The dipole moment μ_z of thiopyrylium from density matrices under an energy cap

Thiopyrylium, C₅H₅S⁺, is the planar ring S–CH–CH–CH–CH–CH, numbered 1 to 6 in that order. The ring atoms lie on a circle in the yz plane, with z pointing from its centre to S1 and numbers increasing from +z towards +y, and outside bonds are radial. Its bonds, and their symmetric copies, are S1–C2 = 1.69, C2–C3 = 1.39, C3–C4 = 1.40 and C–H = 1.09 Å. Ĥ is the Coulomb Hamiltonian of 6 π electrons (44 more are frozen) in 6 orbitals: π₁² π₂² π₃² of Hartree–Fock (RHF) in cc-pVDZ, and the 3 virtual π combinations closest to the STO-3G space. Its rounded integrals define a finite-basis problem, not the continuum one. Energies are in mEh, with totals counted from E(RHF) = −589.526 Eh. The Fock levels are π₁ −734 (33% on S1), π₂ −587 (40% on S1), π₃ −575 (28% each on C2 and C6), π₄ −97 (29% on C4), π₅ 9 (28% each on C3 and C5) and π₆ 198 (30% on C4). Percentages are uncertified weights of orbitals on atoms and, below, of vectors in excitations i → a of the RHF determinant (only the largest are listed).

ψ is the lowest of 95 ¹A₁ states (in C₂v), and A is the dipole moment μ_z, Σqz over all charges q, about the centre of nuclear charge (in D). Operators are projected on these states. Enclose ⟨A⟩ in ψ by semidefinite programs over the 204 elements of the one- and two-electron density matrices, given the electron number N, the spin S and an upper bound U on the energy. Bounds are rounded outwards. Widths are taken from the printed bounds; other table entries, intermediate steps and diagnostics use unrounded values.

The one-electron matrix of A has the rounded eigenvalues −6.29, −1.95, −1.91, 4.71, 4.77, 7.91, and the frozen electrons add −3.82. Filling the unrounded ones from either end with 3 pairs gives A₋ = −24.2 ≤ A ≤ A₊ = 31. Shell by shell, RHF gives −3.819 (frozen electrons) − 2×0.760 (π₁) + 2×1.111 (π₂) + 2×0.892 (π₃) ≈ −1.33. Every state has ⟨O†O⟩ ≥ 0 for O ~ aa (D), a†a† (Q) and a†a (G), and ⟨O†O + OO†⟩ ≥ 0 for aaa (T1) and a†aa (T2). For O ~ a†a that keep its spin and spatial symmetry, the eigenstate ψ also obeys 7 Brillouin equations ⟨[Ĥ, O]⟩ = 0 (B) and, being the lowest, stability, ⟨[O†, [Ĥ, O]]⟩ ≥ 0 (St). So ⟨A⟩ lies between the extremes of A over all density matrices that pass these tests and have ⟨Ĥ⟩ ≤ U; no gap is needed. With U = −61.16, from full CI, verified dual solutions give these intervals, whose widths are in units of 0.405, the distance from RHF's −1.332 to the uncertified true −0.927:
conditions | largest block | seconds | energy ≥ | ⟨A⟩ | width
D and occupations ≤ 2 | 13 | 0.10 | −989 | [−19.8, 19.9] | 98
DQ | 13 | 0.13 | −292 | [−6.2, 6.7] | 32
DQG | 20 | 0.28 | −72 | [−2.9, 1.2] | 10
DQG + B | 20 | 0.26 | −72 | [−1.9, 0.1] | 4.9
DQG + T1 + T2 | 112 | 4.3 | −61.51 | [−1.29, −0.55] | 1.8
DQG + T1 + T2 + B | 112 | 4.1 | −61.51 | [−1.09, −0.75] | 0.84

B removes 51% of the DQG width. It cannot raise the energy bound, since the relaxed set is closed under orbital rotations. T1 and T2 take the distance from that bound to U from 10.84 to 0.35, for which a square-root law predicts a width of 4.1×√(0.35/10.84) ≈ 0.74; it is 0.74. Keeping occupations between 0 and 2, DQG + B gives [−2.6, 0.3] without D, [−2.1, 0.2] without Q and [−4.1, 6.3] without G.

On states of this N and S, with the squares O†O sorted by O's spin, the DQG certificates read, with rounded multipliers, A + 2.9 ⪰ 0.0978(U − Ĥ) + squares, whose mean in ψ includes 49% from singlet G, 19% from triplet G and 11% from singlet D; and 1.2 − A ⪰ 0.0914(U − Ĥ) + squares, whose mean in ψ includes 49% from singlet G, 30% from triplet G and 10% from singlet Q. DQG's extreme one-electron density matrices (uncertified) differ most in:
element | of A | at the minimum | in ψ | at the maximum
π₂–π₄ | 3.79 | −0.120 | 0.051 | 0.204
π₃–π₅ | 3.27 | −0.103 | −0.017 | 0.080
π₂ | 1.11 | 1.930 | 1.936 | 1.886
π₄ | 0.03 | 0.089 | 0.075 | 0.123
The minimum has |⟨[Ĥ, O]⟩| = 150 for the rotation of π₂ into π₄, and a violated doublet T2 condition, led by a†(π₅) a(π₅) a(π₃). The maximum has |⟨[Ĥ, O]⟩| = 150 for the rotation of π₂ into π₄, and a violated doublet T2 condition, led by a†(π₄) a(π₆) a(π₃).

Looser caps give these intervals, beside the extremes over genuine states under the same cap:
cap U | all ¹A₁ states (uncertified) | DQG | DQG + B | DQG + B + St
none | – | [−24.2, 31.0] | [−19.9, 29.3] | [−10.8, 14.2]
0 (RHF) | [−6.0, 3.8] | [−6.3, 4.2] | [−3.8, 1.7] | [−3.8, 1.7]
−58.1 (CISD) | [−2.0, 0.2] | [−3.2, 1.5] | [−2.0, 0.3] | [−2.0, 0.3]
−61.16 (full CI) | [−0.98, −0.87] | [−2.9, 1.2] | [−1.9, 0.1] | [−1.9, 0.1]

Under the RHF cap, DQG + B gives a narrower interval than perfect knowledge of which density matrices belong to states would. With no cap, B and St leave 45% of DQG's interval, and B alone 89%. The RHF value, −1.332, is first excluded by DQG + T1 + T2, and DQG + T1 + T2 + B proves that correlation in this space raises ⟨A⟩ by 0.24 to 0.59 D. ⟨A⟩ is negative, as DQG + T1 + T2 is the first to prove.